Positive operators on three qubits: is AB + BA ≥ 0?

X, Y, Z are Pauli matrices, and a string is a product of them. Show that A and B are nonnegative, and decide whether AB + BA ≥ 0, as it would be for numbers.
  (a) A = 6 − Z₁ + 4X₁Z₂ + Z₃; B = 4 − 2X₁X₂ − Z₁X₂ − 3Y₂Y₃
  (b) A = 6 − 2Z₁ + X₁Z₂ − 3Z₃; B = 6 − 4X₁X₂ + 4Z₁X₂ − Y₂Y₃
  (c) A = 7 − 2Z₁ − 3X₁Z₂ − 3Z₃; B = 7 − 4X₁X₂ − 2Z₁X₂ + 3Y₂Y₃

Bounds are rounded outwards (lower ones down, upper ones up).

(a) A sum Σ aP of mutually anticommuting strings squares to Σ a², so it is at least −√(Σ a²). Splitting the terms into such groups,
  −Z₁ + 4X₁Z₂ ≥ −√(1 + 16) = −√17
  Z₃ ≥ −1
and A ≥ 5 − √17 ≥ 0.87. Likewise
  −2X₁X₂ − Z₁X₂ − 3Y₂Y₃ ≥ −√(4 + 1 + 9) = −√14
and B ≥ 4 − √14 ≥ 0.25. If A and B commuted, that would settle it. But AB − BA = 4iY₁X₂ − 16iY₂ + 24iX₁X₂Y₃ + 6iY₂X₃.

Anticommuting pairs drop out of the symmetric product: AB + BA = 48 + 2X₂ + 6Z₁Y₂Y₃ − 8Z₁ − 8Y₁Y₂ + 32X₁Z₂ − 4X₁X₂Z₃ − 2Z₁X₂Z₃ + 8Z₃ − 24X₁X₂ − 12Z₁X₂ − 36Y₂Y₃. The question is whether M = AB + BA = 48 + 2H is nonnegative, where H = X₂ + 3Z₁Y₂Y₃ − 4Z₁ − 4Y₁Y₂ + 16X₁Z₂ − 2X₁X₂Z₃ − Z₁X₂Z₃ + 4Z₃ − 12X₁X₂ − 6Z₁X₂ − 18Y₂Y₃.

Take the state (unnormalized, with Z = 1 on ↑):
  |↑↑↑⟩ + 5|↑↑↓⟩ + 3|↑↓↑⟩ − 7|↑↓↓⟩ + 4|↓↑↑⟩ − 7|↓↑↓⟩ − 3|↓↓↑⟩ − 4|↓↓↓⟩ on sites 1, 2 and 3, with ⟨Z₁⟩ = −1/29, ⟨X₂⟩ = −16/87, ⟨Z₃⟩ = −52/87, ⟨X₁X₂⟩ = 38/87, ⟨X₁Z₂⟩ = −50/87, ⟨Y₁Y₂⟩ = 28/29, ⟨Z₁X₂⟩ = −16/29, ⟨Y₂Y₃⟩ = 59/87, ⟨X₁X₂Z₃⟩ = −20/87, ⟨Z₁X₂Z₃⟩ = 26/29, ⟨Z₁Y₂Y₃⟩ = −5/29
This gives ⟨H⟩ = −16/87 + 3·(−5/29) − 4·(−1/29) − 4·(28/29) + 16·(−50/87) − 2·(−20/87) − 26/29 + 4·(−52/87) − 12·(38/87) − 6·(−16/29) − 18·(59/87) = −887/29 ≤ −30.5862. Then ⟨M⟩ = 48 + 2·(−887/29) = −382/29 ≤ −13.1724, so the inequality is false. M's least eigenvalue (uncertified) is about −13.244.

(b) Grouping the terms,
  −2Z₁ + X₁Z₂ ≥ −√(4 + 1) = −√5
  −3Z₃ ≥ −3
and A ≥ 3 − √5 ≥ 0.76. Likewise
  −4X₁X₂ + 4Z₁X₂ − Y₂Y₃ ≥ −√(16 + 16 + 1) = −√33
and B ≥ 6 − √33 ≥ 0.25. But AB − BA = 16iY₁X₂ − 8iY₂ + 2iX₁X₂Y₃ − 6iY₂X₃.

Now AB + BA = 72 − 16X₂ + 4Z₁Y₂Y₃ − 24Z₁ + 8Y₁Y₂ + 12X₁Z₂ + 24X₁X₂Z₃ − 24Z₁X₂Z₃ − 36Z₃ − 48X₁X₂ + 48Z₁X₂ − 12Y₂Y₃. The question is whether M = AB + BA = 72 + 4H is nonnegative, where H = −4X₂ + Z₁Y₂Y₃ − 6Z₁ + 2Y₁Y₂ + 3X₁Z₂ + 6X₁X₂Z₃ − 6Z₁X₂Z₃ − 9Z₃ − 12X₁X₂ + 12Z₁X₂ − 3Y₂Y₃.

Take the state:
  7|↑↑↑⟩ + 2|↑↑↓⟩ + 5|↑↓↑⟩ − |↑↓↓⟩ + 3|↓↑↑⟩ + |↓↑↓⟩ + 6|↓↓↑⟩ + |↓↓↓⟩ on sites 1, 2 and 3, with ⟨Z₁⟩ = 16/63, ⟨X₂⟩ = 52/63, ⟨Z₃⟩ = ⟨X₁X₂Z₃⟩ = 8/9, ⟨X₁X₂⟩ = 58/63, ⟨X₁Z₂⟩ = −2/21, ⟨Y₁Y₂⟩ = −10/21, ⟨Z₁X₂⟩ = ⟨Z₁Y₂Y₃⟩ = 2/9, ⟨Y₂Y₃⟩ = ⟨Z₁X₂Z₃⟩ = 20/63
This gives ⟨H⟩ = −4·(52/63) + 2/9 − 6·(16/63) + 2·(−10/21) + 3·(−2/21) + 6·(8/9) − 6·(20/63) − 9·(8/9) − 12·(58/63) + 12·(2/9) − 3·(20/63) = −1244/63 ≤ −19.7460. Then ⟨M⟩ = 72 + 4·(−1244/63) = −440/63 ≤ −6.9841, so the inequality is false. M's least eigenvalue is about −7.269.

(c) Grouping the terms,
  −2Z₁ − 3X₁Z₂ ≥ −√(4 + 9) = −√13
  −3Z₃ ≥ −3
and A ≥ 4 − √13 ≥ 0.39. Likewise
  −4X₁X₂ − 2Z₁X₂ + 3Y₂Y₃ ≥ −√(16 + 4 + 9) = −√29
and B ≥ 7 − √29 ≥ 1.61. But AB − BA = 16iY₁X₂ + 24iY₂ + 18iX₁X₂Y₃ + 18iY₂X₃.

Now AB + BA = 98 + 8X₂ − 12Z₁Y₂Y₃ − 28Z₁ + 12Y₁Y₂ − 42X₁Z₂ + 24X₁X₂Z₃ + 12Z₁X₂Z₃ − 42Z₃ − 56X₁X₂ − 28Z₁X₂ + 42Y₂Y₃. The question is whether M = AB + BA = 98 + 2H is nonnegative, where H = 4X₂ − 6Z₁Y₂Y₃ − 14Z₁ + 6Y₁Y₂ − 21X₁Z₂ + 12X₁X₂Z₃ + 6Z₁X₂Z₃ − 21Z₃ − 28X₁X₂ − 14Z₁X₂ + 21Y₂Y₃.

Take the state:
  6|↑↑↑⟩ + 2|↑↑↓⟩ − 4|↑↓↑⟩ + |↑↓↓⟩ + |↓↑↑⟩ − |↓↑↓⟩ + 5|↓↓↑⟩ + |↓↓↓⟩ on sites 1, 2 and 3, with ⟨Z₁⟩ = 29/85, ⟨X₂⟩ = −36/85, ⟨Z₃⟩ = 71/85, ⟨X₁X₂⟩ = 54/85, ⟨X₁Z₂⟩ = 46/85, ⟨Y₁Y₂⟩ = −74/85, ⟨Z₁X₂⟩ = −52/85, ⟨Y₂Y₃⟩ = −8/17, ⟨X₁X₂Z₃⟩ = 10/17, ⟨Z₁X₂Z₃⟩ = −64/85, ⟨Z₁Y₂Y₃⟩ = −16/85
This gives ⟨H⟩ = 4·(−36/85) − 6·(−16/85) − 14·(29/85) + 6·(−74/85) − 21·(46/85) + 12·(10/17) + 6·(−64/85) − 21·(71/85) − 28·(54/85) − 14·(−52/85) + 21·(−8/17) = −4763/85 ≤ −56.0352. Then ⟨M⟩ = 98 + 2·(−4763/85) = −1196/85 ≤ −14.0705, so the inequality is false. M's least eigenvalue is about −14.634.